Bosons with three-body repulsion on the face-centred cubic lattice at filling 1

Each site of the infinite face-centred cubic lattice holds any number of bosons, n = b†b. A site has 12 neighbours.
H = −Σ_⟨ij⟩ K_ij + Σ u_i, with K_ij = b_i†b_j + h.c. and u = −2n(n − 1) + (10/3)n(n − 1)(n − 2).
Bound e, the lowest energy per site at mean density ⟨n⟩ = 1.

Bounds are rounded outwards (lower ones down, upper ones up), and the tail's coefficients down. Gaps come from the printed numbers.

Anderson's bound writes H as a sum of overlapping cluster Hamiltonians h, each at least its lowest level. A chemical potential handles the density: replacing u by v = u + 11.5n shifts e by 11.5. Each h conserves N = Σ n, so small N can be diagonalized (levels at or near the minimum are rounded down, to certified floors). For the tail of large N, h is bounded by a sum of one-site floors, since ±K_ij ≤ n_i + n_j.
A bond has h = −K₁₂ + (1/12)(v₁ + v₂). On |1, 1⟩, |2, 0⟩ (symmetrized) it is [23/12, −2; −2, 19/12]. For N = 0…4 the lowest levels are 0, −0.042, −0.257, −0.25, 0.105. For whole n the floor is (5/18)n³ − n² + (49/72)n ≥ n − 59/24 on each end, so h ≥ N − 59/12, which is at least 0.0833 from N = 5 on. So e ≥ −11.5 + 6 × (−0.257) ≥ −13.042.

For the star of bonds around a site, let h be 0.52u + 5.52n at the centre, plus the mean of 0.48u + 5.51n − 6K over its 12 neighbours. For N = 0…16 the lowest levels are 0, −0.077, −0.186, −0.313, −0.448, −0.582, −0.709, −0.825, −0.927, −1.013, −1.08, −1.128, −1.156, −1.1613, −1.144, −1.102, −1.036, and none is below −0.943 from there to N = 36. For whole n the floor is (26/15)n³ − 6.24n² + (302/75)n ≥ 0.44n − 3.92 on the centre and (2/15)n³ − 0.48n² + 0.30583n ≥ 0.44n − 1.12251 on each of 12 tips, so h ≥ 0.44N − 17.391, which is at least −1.111 from N = 37 on. The stars add up to H with u replaced by u + 11.03n, so e ≥ −11.03 − 1.1613 ≥ −12.192.

Trial states bound e from above. The best Gutzwiller product of one-site states that was found has probabilities P(0), P(1), … ≈ 0.326, 0.394, 0.235, 0.043, 0.002, <0.001, … with |⟨b⟩| = 0.98. From its unrounded amplitudes, on-site energy −0.4806 and hopping −11.5561 give e ≤ −12.036. Products of clusters of 2 sites, holding 1/12 of the bonds, give −12.038. Those of 3 sites, holding 1/6 of the bonds, give −12.040. Those of 4 sites, holding 1/4 of the bonds, give −12.043.

In the table, a cluster's bonds first have equal weights within a class, each with its share of its ends. Then each u, n and bond gets its own weight. The chemical potential is optimized for every entry. Sectors up to the listed N are certified one by one, on symmetric states, which hold the lowest level by Perron–Frobenius. A 4-clique is four mutually bonded sites, and also counts as two triangles on one bond. Gaps from the reweighted bounds to −12.043 are relative to T = 11.6, the size of the hopping energy in the cluster product.
clusters | sites | N ≤ | states in the largest sector | e ≥ (equal) | e ≥ (reweighted) | gap | seconds
bonds | 2 | 24 | 13 | −13.042 | −13.042 | 8.6% | 0.08
triangles | 3 | 8 | 10 | −12.682 | −12.682 | 5.5% | 0.04
4-cliques | 4 | 10 | 23 | −12.527 | −12.527 | 4.2% | 0.06
two triangles on one bond | 4, 4, 4 | 10 | 91 | −12.529 | −12.527 | 4.2% | 1
stars | 13 | 38 | 106478 | −12.192 | −12.192 | 1.3% | 320

For the stars, leaving the weights of n or of u unoptimized gives −12.192 or −12.192. With all weights free, also making equivalent sites agree on every P(n) up to n = 4 adds nothing visible. At the reweighted optimum (−12.192) the 13-site cluster has N = 13, and P(n) ≈ 0.321, 0.401, 0.237, 0.039, 0.002, <0.001, … on a site of degree 12, against 0.326, 0.394, 0.235, 0.043, 0.002, <0.001, … in the cluster product. Thus −12.192 ≤ e ≤ −12.043.

With the hopping scaled by s, using reweighted 4-cliques:
s | e ≥ | Gutzwiller e ≤ | its largest |⟨b⟩|
1/4 | −3.816 | −3.626 | 0.93
1/2 | −6.655 | −6.337 | 0.96
3/4 | −9.576 | −9.163 | 0.98
5/4 | −15.491 | −14.937 | 0.98
3/2 | −18.464 | −17.855 | 0.99
2 | −24.426 | −23.727 | 0.99
As e is concave in s, the true hopping energy at s = 1 is at least (−24.426 + 12.043)/1 = −12.383 and at most (−12.043 + 3.816)/0.75 < −10.969.